# A lower bound from sets of anticommuting Pauli strings: one Na–B σ bond and two empty orbitals of the molecule [BH2][Na]

The molecule BH₂Na (SMILES [BH2][Na]). Bond lengths in Å: B–Na 2.34. We keep 2 electrons in 4 atom-centred combinations of RHF/def2-SVP orbitals, and freeze the other 16. They are 1 = sp(B→Na), 2 = s(Na), 3 = sp(Na), 4 = p(Na). Only the Coulomb integrals (pp|qq) and the larger exchange integrals (pq|pq) are kept, and the mean field of the others is included in h.

H = Σ h_pq E_pq + ½ Σ (pq|rs) (E_pq E_rs − δ_qr E_ps), where E_pq = a†_p↑ a_q↑ + a†_p↓ a_q↓. It is defined by these rounded integrals, in units of 5 millihartree, with h_pq = h_qp and (pq|rs) = (qp|rs) = (rs|pq). Any others are zero.
h11 = −134, h22 = −70, h33 = −48, h44 = −52, h12 = −22, h13 = 9, h23 = −14
(11|11) = 112, (11|22) = 48, (11|33) = 30, (11|44) = 36, (22|22) = 45, (22|33) = 33, (22|44) = 39, (33|33) = 45, (33|44) = 36, (44|44) = 41
(24|24) = 8

Proved bounds are rounded outwards, and the gaps between them come from the printed numbers. Means, estimates and other approximate numbers below are rounded one at a time, so a list of them can miss its exact total in the last digit, and one that shows as zero may just be small. The bounds and gains that are used to compare choices come from unrounded coefficients, so a proof with rounded ones can differ from them. Choices that are combined are tuned again together, so their gains do not simply add.

The aim is to bound the lowest energy E with one up and one down electron from below, mainly by using which terms of H anticommute.

## Pauli strings

Give each spin orbital a qubit, and write a string as its 4 up qubits, a dot and its 4 down qubits. The Jordan–Wigner mapping turns an occupation into (1 − Z)/2, and a hop a†_p a_q + a†_q a_p into (XZ…ZX + YZ…ZY)/2, running from p to q. With fixed numbers of up and down electrons, exchanging X and Y in a half that has an even number of each, as all of ours do, leaves a string's mean unchanged, and so does exchanging the two halves, in a ground state that is even or odd under reversing all spins. So we may add up the coefficients of such equivalent strings, and later use whichever of them is convenient. Then E is the mean, in that ground state, of
−25.25 − 36 ZIII·IIII − 68.5 IZII·IIII − 73.5 IIZI·IIII − 75.5 IIIZ·IIII + 24 ZZII·IIII + 15 ZIZI·IIII + 18 ZIIZ·IIII + 28 ZIII·ZIII + 24 ZIII·IZII + 15 ZIII·IIZI + 18 ZIII·IIIZ + 16.5 IZZI·IIII + 15.5 IZIZ·IIII + 11.25 IZII·IZII + 16.5 IZII·IIZI + 19.5 IZII·IIIZ + 18 IIZZ·IIII + 11.25 IIZI·IIZI + 18 IIZI·IIIZ + 10.25 IIIZ·IIIZ − 44 XXII·IIII + 18 XZXI·IIII − 28 IXXI·IIII + 8 IXZX·IXZX

Each string P has P² = 1, so 1 ± P = (1 ± P)²/2 is a square. Bounding every string by itself gives E ≥ −25.25 − 630.25 = −655.5.

## A trial state

H is small enough to diagonalize numerically, so we use the ground state and its energy to choose a short trial state, allowing up to nine configurations and 36 determinants in all. For an upper bound, mix these configurations, where |↑↓00⟩ means a†_1↑ a†_2↓ acting on the vacuum, and so on:
φ1 = |↑↓00⟩ − |↓↑00⟩
φ2 = |2000⟩
φ3 = |0200⟩
The determinant |↑↓00⟩ has the energy −134 − 70 + 48 = −156. By the Slater–Condon rules, the lower triangle of ⟨φi|H + 156|φj⟩ is
φ1: 0
φ2: −44, 0
φ3: −44, 0, 61
Take ψ = 8 φ1 + 10 φ2 + 4 φ3. Then ⟨ψ|H + 156|ψ⟩ = −8880 and ⟨ψ|ψ⟩ = 244, so E ≤ −156 − 8880/244 ≤ −192.39.

## Using the numbers of electrons

A term c P wastes |c| + c ⟨P⟩, which we work out, like the later slacks and sums of squares, from unrounded means. In ψ, the strings with only Z waste about 405.5, because they can't all take their best signs at once, and the others waste 57.6. But the numbers of electrons are fixed, so
M↑ = −2 + ZIII·IIII + IZII·IIII + IIZI·IIII + IIIZ·IIII
is zero. So we can add ½ (M B + B M) for any B, which is the product M B without the pairs of strings that anticommute. Each string in B adds its coefficient to all its products with a single Z, so it can reduce several of them at once. We can also subtract a product (1 ± P)(1 ± P′) of commuting strings, which is a square, and wastes little if one factor nearly vanishes in ψ. We let B have a constant, each single Z and each hop with a nonzero (pq|rr), and allow every product in which P and P′ are single Z, or are ZZ that share a Z. We expect good multiples to cancel the strings whose signs are wrong for ψ, and to leave large ones with the right sign, as the next step will need those. To find the multiples, we don't use ψ, but look ahead, and tune them for a high bound together with sets of anticommuting strings of any size, with a small penalty on the products. We keep those multiples throughout, though others may suit single strings or pairs better. With multiples that were tuned numerically, together with anticommuting sets, adding
M↑ (16.5 − 6.75 ZIII·IIII − 6.75 IZII·IIII − 8.25 IIZI·IIII − 11.25 IIIZ·IIII − 8.75 IIII·ZIII − 10.25 IIII·IZII − 7.75 IIII·IIZI − 10.25 IIII·IIIZ)
and subtracting
5.25(1 + ZIII·IIII)(1 + IIII·ZIII) + (1 + ZIII·IIII)(1 − IIII·IIIZ) + 3.5(1 − IIZI·IIII)(1 − IIII·IIZI) + 5(1 + ZZII·IIII)(1 + ZIII·ZIII) + 1.5(1 + ZZII·IIII)(1 − ZIII·IIZI) + 1.5(1 + IZZI·IIII)(1 − IZIZ·IIII) + (1 − IZIZ·IIII)(1 + IZII·IZII)
leaves the constant −110 and these strings.

| string | coefficient | mean in ψ |
| --- | --- | --- |
| IZII·IIII | −18 | 0.34 |
| IIZI·IIII | −18 | 1.00 |
| IIIZ·IIII | −15 | 1.00 |
| ZZII·IIII | 4 | −1.00 |
| ZIII·ZIII | 9 | −0.05 |
| XXII·IIII | −44 | 0.92 |
| XZXI·IIII | 18 | 0.00 |
| IXXI·IIII | −28 | 0.00 |
| IXZX·IXZX | 8 | 0.00 |

The products waste about 1.6. Now the strings with only Z waste about 20.4 and the others 57.6, and bounding each by itself gives E ≥ −110 − 162 = −272.

## Pairs of anticommuting strings

Two strings anticommute when the number of places at which they have different letters, neither of them I, is odd. If all the strings in A = Σ c P anticommute with each other, their cross terms cancel and A² = Σ c². So for any r ≥ √(Σ c²), r + A ≥ (r + A)²/2r ≥ 0, and the whole set costs r in place of Σ |c|. We take r to be that root, rounded up. A small term x that joins a large term z then adds only about x²/2z. So we expect a string whose mean is small to do best with a partner that is large and already has the right sign. A large string can be divided among several sets, and it is best divided in proportion to the sizes of its partners.

Searching numerically through the 16 inequivalent pairs for the best bound, and then dropping any that add little, gives these.

| set | r | slack in ψ |
| --- | --- | --- |
| −18 IZII·IIII − 21.1 XXII·IIII | 27.74 | 2.17 |
| 9 ZIII·ZIII + 7.7 XZXI·IIII | 11.85 | 11.41 |
| −12.1 XXII·IIII + 10.3 XZXI·IIII | 15.9 | 4.79 |
| −18 IIZI·IIII − 15.4 IXXI·IIII | 23.69 | 5.69 |
| 4 ZZII·IIII − 3.4 IXXI·IIII | 5.25 | 1.25 |
| −10.8 XXII·IIII − 9.2 IYYI·IIII | 14.19 | 4.28 |
| −15 IIIZ·IIII + 8 IXZX·IXZX | 17 | 2.00 |

Hence E ≥ −110 − 27.74 − 11.85 − 15.9 − 23.69 − 5.25 − 14.19 − 17 = −225.62.

## Larger sets

The same square shows that the means of anticommuting strings obey the uncertainty relation Σ ⟨P⟩² ≤ 1. The bound above, with its best shares, would be reached if each string had the mean −c/r of its set, or ±1 outside any set. A larger set can help only if those means break the relation. Repeat the numerical search, with sets of any size. Its result includes four larger sets. The table has the three with the largest r, and for comparison two random sets, cut to their three largest strings. The last column is what each would add alone to the pairs' bound (computed, not proved).

| source | strings | means that reach the bound | their sum of squares | the same sum in ψ | gain |
| --- | --- | --- | --- | --- | --- |
| the search | IZII·IIII, XXII·IIII, IYYI·IIII, IYZY·IXZX | 0.65, 0.76, 0.65, −0.47 | 1.64 | 0.96 | 7.3 |
| the search | IIZI·IIII, XZXI·IIII, IXXI·IIII | 0.76, −0.65, 0.65 | 1.42 | 1.00 | 4.4 |
| the search | ZIII·ZIII, XXII·IIII, XZXI·IIII | −0.76, 0.76, −0.65 | 1.58 | 0.85 | 5.2 |
| random | ZZII·IIII, XZXI·IIII, IXXI·IIII | −0.76, −0.65, 0.65 | 1.42 | 1.00 | 1.3 |
| random | ZZII·IIII, IXXI·IIII, IXZX·IXZX | −0.76, 0.65, −0.47 | 1.22 | 1.00 | 0.5 |

In full, that search gives these sets.

| set | r | slack in ψ |
| --- | --- | --- |
| 9 ZIII·ZIII − 13.5 XXII·IIII + 7.1 XZXI·IIII | 17.72 | 4.88 |
| −18 IIZI·IIII + 8.9 XZXI·IIII − 9.2 IXXI·IIII | 22.09 | 4.09 |
| 4 ZZII·IIII + 2 XZXI·IIII − 2.1 IXXI·IIII | 4.95 | 0.95 |
| −18 IZII·IIII − 30.5 XXII·IIII − 16.7 IYYI·IIII + 8 IYZY·IXZX | 39.97 | 5.77 |

That leaves, outside any set,
−15 IIIZ·IIII
whose sizes add up to 15, with a slack of about 0.00 in ψ.
Hence E ≥ −110 − 17.72 − 22.09 − 4.95 − 39.97 − 15 = −209.73.

## Result

So −209.73 ≤ E ≤ −192.39 is proved for this Hamiltonian. The window is 17.34 wide (about 87 millihartree). Diagonalizing in floating point gives E ≈ −192.66, which isn't part of the proof.

# The same method for one C–O π bond and one unpaired electron of the ketenyl radical with its C1–C2 bond stretched to 1.65 Å

The ketenyl radical (C₂HO, SMILES [CH]=C=O, with its heavy atoms numbered from the left), with its C1–C2 bond stretched from 1.25 to 1.65 Å. Bond lengths in Å: C2–O 1.18. We keep 3 electrons in 3 atom-centred combinations of ROHF/6-31G orbitals of the doublet, and freeze the other 18. They are 1 = p(C1), 2 = p(C2), 3 = p(O). Only the Coulomb integrals (pp|qq) are kept, and the mean field of the others is included in h.

H = Σ h_pq E_pq + ½ Σ (pq|rs) (E_pq E_rs − δ_qr E_ps), where E_pq = a†_p↑ a_q↑ + a†_p↓ a_q↓. It is defined by these rounded integrals, in units of 10 millihartree, with h_pq = h_qp and (pq|rs) = (qp|rs) = (rs|pq). Any others are zero.
h11 = −79, h22 = −111, h33 = −142, h12 = −10, h13 = 3, h23 = −18
(11|11) = 58, (11|22) = 29, (11|33) = 18, (22|22) = 65, (22|33) = 37, (33|33) = 83

The aim is to bound the lowest energy E with two up and one down electron from below, mainly by using which terms of H anticommute.

## Pauli strings

Give each spin orbital a qubit, and write a string as its 3 up qubits, a dot and its 3 down qubits. With fixed numbers of up and down electrons, exchanging X and Y in a half that has an even number of each, as all of ours do, leaves a string's mean unchanged. So we may add up the coefficients of such equivalent strings, and later use whichever of them is convenient. Then E is the mean, in the ground state, of
−196.5 + 1.5 ZII·III + 6.25 IZI·III + 22.75 IIZ·III + 1.5 III·ZII + 6.25 III·IZI + 22.75 III·IIZ + 7.25 ZZI·III + 4.5 ZIZ·III + 14.5 ZII·ZII + 7.25 ZII·IZI + 4.5 ZII·IIZ + 9.25 IZZ·III + 7.25 IZI·ZII + 16.25 IZI·IZI + 9.25 IZI·IIZ + 4.5 IIZ·ZII + 9.25 IIZ·IZI + 20.75 IIZ·IIZ + 7.25 III·ZZI + 4.5 III·ZIZ + 9.25 III·IZZ − 10 XXI·III + 3 XZX·III − 18 IXX·III − 10 III·XXI + 3 III·XZX − 18 III·IXX

Bounding every string by itself gives E ≥ −196.5 − 258.5 = −455.

## A trial state

H is small enough to diagonalize numerically, so we use the ground state and its energy to choose a short trial state, allowing up to nine configurations and 36 determinants in all. For an upper bound, mix these configurations, where |↑02⟩ means a†_1↑ a†_3↑ a†_3↓ acting on the vacuum, and so on:
φ1 = |↑↑↓⟩ − |↑↓↑⟩
φ2 = |↑02⟩
φ3 = |↑20⟩
φ4 = |0↑2⟩
φ5 = |02↑⟩
φ6 = |20↑⟩
The determinant |↑↑↓⟩ has the energy −79 − 111 − 142 + 29 + 18 + 37 = −248. By the Slater–Condon rules, the lower triangle of ⟨φi|H + 248|φj⟩ is
φ1: 0
φ2: −36, 4
φ3: −36, 0, 70
φ4: −3, −10, 0, 10
φ5: 10, 0, 3, 18, 23
φ6: 10, −3, 0, 0, 0, 42
Take ψ = 17 φ1 + 20 φ2 + 6 φ3 + 9 φ4 − 7 φ5 − 2 φ6. Then ⟨ψ|H + 248|ψ⟩ = −35457 and ⟨ψ|ψ⟩ = 1148, so E ≤ −248 − 35457/1148 ≤ −278.88.

## Using the numbers of electrons

A term c P wastes |c| + c ⟨P⟩, which we work out, like the later slacks and sums of squares, from unrounded means. In ψ, the strings with only Z waste about 150.4, because they can't all take their best signs at once, and the others waste 25.7. But the numbers of electrons are fixed, so
M↑ = 1 + ZII·III + IZI·III + IIZ·III
M↓ = −1 + III·ZII + III·IZI + III·IIZ
are zero. So we can add ½ (M B + B M) for any B, which is the product M B without the pairs of strings that anticommute. With multiples that were tuned numerically, together with anticommuting sets, adding
M↑ (−2.75 − 4.75 IZI·III − 4.5 IIZ·III − 4.75 III·ZII − 9 III·IZI − 8 III·IIZ) + M↓ (−2 − 1.25 IZI·III − 3 III·ZII − 4.25 III·IZI + 0.25 III·IIZ)
and subtracting
1.25(1 − ZII·III)(1 − III·ZII) + 0.25(1 + IIZ·III)(1 − III·ZII) + 12.5(1 + IIZ·III)(1 + III·IIZ) + 2.75(1 + ZZI·III)(1 + ZII·ZII) + 1.75(1 − ZII·IZI)(1 − ZII·IIZ) + 0.25(1 + IIZ·IZI)(1 + IIZ·IIZ)
leaves the constant −232.25 and these strings.

| string | coefficient | mean in ψ |
| --- | --- | --- |
| IIZ·III | 2.75 | −0.43 |
| III·ZII | −0.75 | 0.99 |
| III·IZI | −0.5 | 0.35 |
| ZZI·III | −0.25 | −0.43 |
| ZII·ZII | 5.75 | −0.77 |
| ZII·IIZ | −1.75 | 0.29 |
| IZI·ZII | −1.5 | 0.20 |
| IZI·IZI | 6 | −0.15 |
| III·ZIZ | 1.75 | −0.35 |
| III·IZZ | 3.25 | −0.99 |
| XXI·III | −10 | 0.52 |
| XZX·III | 3 | −0.34 |
| IXX·III | −18 | 0.77 |
| III·XXI | −10 | 0.06 |
| III·XZX | 3 | 0.07 |
| III·IXX | −18 | 0.88 |

The products waste about 1.6. Now the strings with only Z waste about 12.3 and the others 25.7, and bounding each by itself gives E ≥ −232.25 − 86.25 = −318.5.

## Pairs of anticommuting strings

Searching numerically through the 34 inequivalent pairs for the best bound, and then dropping any that add little, gives these.

| set | r | slack in ψ |
| --- | --- | --- |
| 3.25 ZII·ZII + 3 XZX·III | 4.43 | 0.92 |
| 2.75 IIZ·III − 3.5 IXX·III | 4.46 | 0.57 |
| −1.5 IZI·ZII − 1.9 IYY·III | 2.43 | 0.67 |
| −10 XXI·III − 12.6 IYY·III | 16.09 | 1.18 |
| 3.25 III·IZZ − 3 III·XXI | 4.43 | 1.02 |
| −0.75 III·ZII + 0.7 III·XZX | 1.03 | 0.33 |
| 2.5 ZII·ZII + 2.3 III·XZX | 3.4 | 1.64 |
| −1.75 ZII·IIZ − 1.9 III·IXX | 2.59 | 0.42 |
| 6 IZI·IZI − 6.5 III·IYY | 8.85 | 2.24 |
| 1.75 III·ZIZ − 1.9 III·IYY | 2.59 | 0.31 |
| −7 III·XXI − 7.7 III·IYY | 10.41 | 3.22 |

That leaves, outside any set,
−0.5 III·IZI − 0.25 ZZI·III
whose sizes add up to 0.75, with a slack of about 0.68 in ψ.
Hence E ≥ −232.25 − 4.43 − 4.46 − 2.43 − 16.09 − 4.43 − 1.03 − 3.4 − 2.59 − 8.85 − 2.59 − 10.41 − 0.75 = −293.71.

## Larger sets

Repeat the numerical search, with sets of any size. Its result includes nine larger sets. The table has the three with the largest r, and for comparison four random sets, cut to their three largest strings. The last column is what each would add alone to the pairs' bound (computed, not proved).

| source | strings | means that reach the bound | their sum of squares | the same sum in ψ | gain |
| --- | --- | --- | --- | --- | --- |
| the search | IZI·IZI, XXI·III, IYY·III | −0.68, 0.62, 0.78 | 1.46 | 0.89 | 2.6 |
| the search | IZI·IZI, III·XXI, III·IYY | −0.68, 0.68, 0.74 | 1.46 | 0.80 | 2.5 |
| the search | ZII·ZII, XXI·III, XZX·III | −0.73, 0.62, −0.68 | 1.39 | 0.97 | 0.8 |
| random | IIZ·III, XZX·III, IXX·III | −0.62, −0.68, 0.78 | 1.46 | 0.90 | 0.9 |
| random | III·IZI, III·XXI, III·IYY | 1.00, 0.68, 0.74 | 2.00 | 0.90 | 0.5 |
| random | ZII·ZII, III·XXI, III·XZX | −0.73, 0.68, −0.68 | 1.46 | 0.60 | 0.9 |
| random | IZI·ZII, XXI·III, IYY·III | 0.62, 0.62, 0.78 | 1.39 | 0.90 | 0.8 |

In full, that search gives these sets.

| set | r | slack in ψ |
| --- | --- | --- |
| 5.75 ZII·ZII − 3 XXI·III + 1.6 XZX·III | 6.69 | 0.18 |
| 2.75 IIZ·III + 1.4 XZX·III − 4.8 IXX·III | 5.71 | 0.35 |
| −1.5 IZI·ZII − 2.3 XXI·III − 4.3 IYY·III | 5.11 | 0.30 |
| 3.1 IZI·IZI − 4.7 XXI·III − 8.9 IYY·III | 10.54 | 0.78 |
| 3.25 III·IZZ − 1.9 III·XXI + 1.5 III·XZX | 4.06 | 0.82 |
| −1.75 ZII·IIZ + 1.5 III·XZX − 3.5 III·IXX | 4.2 | 0.73 |
| −0.5 III·IZI − 0.8 III·XXI − 1.4 III·IYY | 1.69 | 0.24 |
| 2.9 IZI·IZI − 4.5 III·XXI − 8.2 III·IYY | 9.8 | 1.89 |
| 1.75 III·ZIZ − 2.8 III·XXI − 4.9 III·IYY | 5.91 | 0.82 |

That leaves, outside any set,
−0.75 III·ZII − 0.25 ZZI·III
whose sizes add up to 1, with a slack of about 0.36 in ψ.
Hence E ≥ −232.25 − 6.69 − 5.71 − 5.11 − 10.54 − 4.06 − 4.2 − 1.69 − 9.8 − 5.91 − 1 = −286.96.

## Result

So −286.96 ≤ E ≤ −278.88 is proved for this Hamiltonian. The window is 8.08 wide (about 81 millihartree). Diagonalizing in floating point gives E ≈ −279.08, which isn't part of the proof.